Density-matrix bounds for FSiO⁻ as the Si–O bond stretches, (6e, 6o)

The model geometry is Cs, with these bond lengths in Å: Si–O 1.56; Si–F 1.71. Angle: F–Si–O 110°. From there Si–O is set to r = 1.3, 1.56, 1.9, 2.3, 2.7, 3.1 and 3.9 Å, the pieces moving rigidly. At each point H is the Coulomb Hamiltonian of 6 electrons in the 6 natural orbitals of a ¹A′ CASSCF/cc-pVDZ solution, with 13 inner orbitals (11 a′, 2 a″) kept full. This finite model is defined by its integrals in double precision, and its lower bounds say nothing about the continuum.

Orbitals at 1.56 Å (Cs labels; main atomic weights; outer means beyond the valence shells):
1 (a′): σ(Si–F); F 2p 72%, Si 3p 15%
2 (a′): on O; O 2p 79%, Si 3p 10%
3 (a″): π(Si–O); O 2p 78%, Si 3p 20%
4 (a″): π*(Si–O); Si 3p 58%, O 2p 20%, non-valence 21%
5 (a′): σ*(Si–O, Si–F); Si 3p 41%, Si 3s 14%, non-valence 24%
6 (a′): outer

E(r) is H's lowest singlet eigenvalue, in millihartree (mEh) from −463.299 hartree. The correlation energy will mean its depth below the restricted Hartree–Fock solution of H that is reached from Φ, the closed-shell determinant of these orbitals with most weight in that state. How do the lower bounds hold up along this path, and do MP2 or coupled cluster fall below them?

Energy bounds are rounded outwards (lower ones down, upper ones up), and MP2, CCSD and CCSD(T) energies towards E. The bounds' gaps, and the percentages that follow, come from the printed numbers.

⟨H⟩ is linear in the one- and two-electron density matrices (the moments), so its minimum under conditions that every state obeys is a lower bound, here certified in interval arithmetic. The minimizing moments are called the optimum. With annihilators a, occupations n = a†a and their total N, ⟨B†B⟩ ≥ 0 for any linear combination B of monomials aa (D), a†a† (Q) or a†a (G). For aaa (T1) or a†aa (T2), the three-electron terms cancel in ⟨B†B + BB†⟩ ≥ 0. The moments are spin-invariant, and obey the sum rules ⟨X(N − 6)⟩ = ⟨XS_z⟩ = 0 for X = 1 or a†a.

Full CI gives the trial state Ψ (¹A′), which is numerically exact, so the gaps below are the lower bounds' own slack.
r | natural occupations | weight of Φ | correlation energy | E ≤
1.3 Å | 1.99 1.98 1.97 0.03 0.02 0.01 | 0.97 | 68.6 | 29.130
1.56 Å | 1.99 1.97 1.96 0.04 0.03 0.01 | 0.96 | 78.8 | −79.469
1.9 Å | 1.99 1.95 1.89 0.11 0.05 0.01 | 0.92 | 108 | −34.381
2.3 Å | 1.99 1.90 1.68 0.32 0.10 0.01 | 0.80 | 155 | 40.421
2.7 Å | 1.99 1.85 1.41 0.59 0.15 0.01 | 0.65 | 207 | 86.00
3.1 Å | 1.99 1.71 1.23 0.77 0.29 0.01 | 0.51 | 209 | 111.58
3.9 Å | 1.99 1.29 1.05 0.95 0.71 0.01 | 0.29 | 201 | 130.75

Lower bounds, with each gap as a share of the correlation energy:
r | DQ | DQG | DQG+T1 | DQG+T1+T2
1.3 Å | −109.4 (202%) | 28.046 (1.6%) | 28.459 (0.98%) | 29.010 (0.17%)
1.56 Å | −238.1 (201%) | −81.232 (2.2%) | −80.418 (1.2%) | −79.627 (0.20%)
1.9 Å | −278 (226%) | −38.39 (3.7%) | −36.71 (2.2%) | −34.939 (0.52%)
2.3 Å | −334 (242%) | 30.78 (6.2%) | 34.58 (3.8%) | 38.605 (1.2%)
2.7 Å | −389 (229%) | 73.34 (6.1%) | 78.07 (3.8%) | 83.41 (1.3%)
3.1 Å | −464 (275%) | 95.50 (7.7%) | 99.47 (5.8%) | 104.31 (3.5%)
3.9 Å | −577 (352%) | 111.29 (9.7%) | 112.37 (9.1%) | 113.63 (8.5%)
mean seconds | 0.02 | 0.04 | 0.08 | 0.4

Next is the DQG optimum, uncertified. An eigenvalue is the least value of a condition's mean square over B with coefficients of norm 1 (– if above −10⁻⁵).
r | DQG gap | largest difference from Ψ's occupations | T1 eigenvalue | T2 eigenvalue | gap closed by T1
1.3 Å | 1.084 | 0.0016 | −0.0017 | −0.0028 | 38%
1.56 Å | 1.763 | 0.0032 | −0.0030 | −0.0047 | 46%
1.9 Å | 4.009 | 0.011 | −0.0054 | −0.0089 | 42%
2.3 Å | 9.641 | 0.025 | −0.017 | −0.029 | 39%
2.7 Å | 12.66 | 0.068 | −0.032 | −0.050 | 37%
3.1 Å | 16.08 | 0.070 | −0.041 | −0.066 | 25%
3.9 Å | 19.46 | 0.075 | −0.056 | −0.093 | 5.5%

At 1.56 Å, Ψ has the leading weights |222000⟩ 0.959, |220200⟩ 0.015, |211110⟩ 0.012 (digits are occupations of that point's natural orbitals, in order). The DQG optimum violates T1, for example on orbitals 1 [σ(Si–F)], 5 [σ*(Si–O, Si–F)] and 6 [outer]. For B = a₆↑a₅↑a₁↓ (braces are anticommutators), {B†, B} = n₁↓n₅↑n₆↑ + (1−n₁↓)(1−n₅↑)(1−n₆↑) = 1 − n₁↓ − n₅↑ − n₆↑ + n₁↓n₅↑ + n₁↓n₆↑ + n₅↑n₆↑ has the mean 0.0001 in Ψ, but −0.0006 in that optimum. Alone, this inequality gives E ≥ −81.181, closing 2.9% of the gap.

That optimum also violates T2, for example on orbitals 1 [σ(Si–F)], 3 [π(Si–O)], 5 [σ*(Si–O, Si–F)] and 6 [outer]. Take B₁ = a†₃↓a₅↓a₁↑ and B₂ = a†₃↓a₆↓a₁↑.
rounded mean of | Ψ | DQG
{B₁†, B₁} = n₁↑(1−n₃↓)n₅↓ + (1−n₁↑)n₃↓(1−n₅↓) = n₃↓ − n₁↑n₃↓ + n₁↑n₅↓ − n₃↓n₅↓ | 0.0068 | 0.0047
{B₂†, B₂} = n₁↑(1−n₃↓)n₆↓ + (1−n₁↑)n₃↓(1−n₆↓) | 0.0019 | 0.0007
{B₁†, B₂} = [n₁↑(1−n₃↓) − (1−n₁↑)n₃↓]a†₅↓a₆↓ = (n₁↑ − n₃↓)a†₅↓a₆↓ | −0.0031 | −0.0028
In the last column the cross term's size exceeds the Cauchy–Schwarz limit √(0.0047×0.0007) = 0.0018. For B = B₁ + 2B₂, ⟨B†B + BB†⟩ = 0.0047 + 4×0.0007 − 4×0.0028 = −0.0037, against 0.0020 in Ψ. Alone, this 2×2 block gives E ≥ −81.206, closing 1.5% of the gap.

At 3.9 Å, where the DQG gap is largest in mEh, Ψ has the leading weights |222000⟩ 0.289, |220200⟩ 0.247, |211110⟩ 0.209. The DQG optimum violates T1, for example on orbitals 2 [σ(Si–O)], 3 [π(Si–O)], 4 [π*(Si–O)] and 5 [σ*(Si–O)]. Take B₁ = a₄↑a₂↓a₂↑ and B₂ = a₅↑a₃↓a₂↑.
rounded mean of | Ψ | DQG
{B₁†, B₁} = n₂↑n₂↓n₄↑ + (1−n₂↑)(1−n₂↓)(1−n₄↑) = 1 − n₂↑ − n₂↓ − n₄↑ + n₂↑n₂↓ + n₂↑n₄↑ + n₂↓n₄↑ | 0.380 | 0.407
{B₂†, B₂} = n₂↑n₃↓n₅↑ + (1−n₂↑)(1−n₃↓)(1−n₅↑) | 0.141 | 0.026
{B₁†, B₂} = [n₂↑ + (1−n₂↑)]a†₂↓a†₄↑a₅↑a₃↓ = a†₂↓a†₄↑a₅↑a₃↓ | 0.228 | 0.144
In the last column the cross term's size exceeds the Cauchy–Schwarz limit √(0.407×0.026) = 0.103. For B = B₁ − 3B₂, ⟨B†B + BB†⟩ = 0.407 + 9×0.026 − 6×0.144 = −0.223, against 0.281 in Ψ. Alone, this 2×2 block gives E ≥ 111.45, closing 0.8% of the gap.

That optimum also violates T2, for example on orbitals 2 [σ(Si–O)], 3 [π(Si–O)], 4 [π*(Si–O)] and 5 [σ*(Si–O)]. Take B₁ = a†₂↓a₅↑a₃↑ and B₂ = a†₃↓a₄↑a₃↑.
rounded mean of | Ψ | DQG
{B₁†, B₁} = (1−n₂↓)n₃↑n₅↑ + n₂↓(1−n₃↑)(1−n₅↑) = n₂↓ − n₂↓n₃↑ − n₂↓n₅↑ + n₃↑n₅↑ | 0.380 | 0.409
{B₂†, B₂} = n₃↑(1−n₃↓)n₄↑ + (1−n₃↑)n₃↓(1−n₄↑) | 0.141 | 0.026
{B₁†, B₂} = −[n₃↑ + (1−n₃↑)]a†₃↓a†₅↑a₄↑a₂↓ = −a†₃↓a†₅↑a₄↑a₂↓ | −0.228 | −0.144
In the last column the cross term's size exceeds the Cauchy–Schwarz limit √(0.409×0.026) = 0.103. For B = B₁ + 3B₂, ⟨B†B + BB†⟩ = 0.409 + 9×0.026 − 6×0.144 = −0.221, against 0.281 in Ψ. Alone, this 2×2 block gives E ≥ 111.43, closing 0.7% of the gap.

MP2, CCSD (iterated from the CISD amplitudes) and CCSD(T) are floating-point values for the same H, on the restricted Hartree–Fock solution that Φ relaxes to. A value below a lower bound is marked with the first rung that shows it. A – means that the method was not run, the reference being too poor, or did not converge. Unmarked values lie above E.
r | HOMO–LUMO gap (hartree) | MP2 | CCSD | CCSD(T)
1.3 Å | 1.10 | 40.4 | 29.40 | 29.291
1.56 Å | 0.86 | −65.8 | −78.96 | −79.21
1.9 Å | 0.54 | −18.1 | −32.2 | −33.54
2.3 Å | 0.34 | 88.5 | 51.0 | 31.0 < DQG+T1
2.7 Å | 0.24 | 173.3 | 90.9 | 59.7 < DQG
3.1 Å | 0.21 | 274.6 | 121.1 | −0.9 < DQG
3.9 Å | 0.16 | 314.1 | – | –
CCSD(T) is below this H's exact energy at 2.3 Å, 2.7 Å and 3.1 Å, at 3.1 Å by at least 104.31 − (−0.9) = 105.21 mEh (50% of the correlation energy).

One point's lower bound and another's upper bound enclose E(3.9 Å) − E(1.56 Å), which the trial energies put at 210.219.
conditions | at least | at most | width over that
DQG | 111.29 − (−79.469) = 190.759 | 130.75 − (−81.232) = 211.982 | 10%
DQG+T1 | 112.37 − (−79.469) = 191.839 | 130.75 − (−80.418) = 211.168 | 9.2%
DQG+T1+T2 | 113.63 − (−79.469) = 193.099 | 130.75 − (−79.627) = 210.377 | 8.2%
DQG proves that 1.56 Å is the lowest of these points in this orbital space, whereas DQ cannot rule out 1.3 Å, 1.9 Å, 2.3 Å, 2.7 Å, 3.1 Å or 3.9 Å.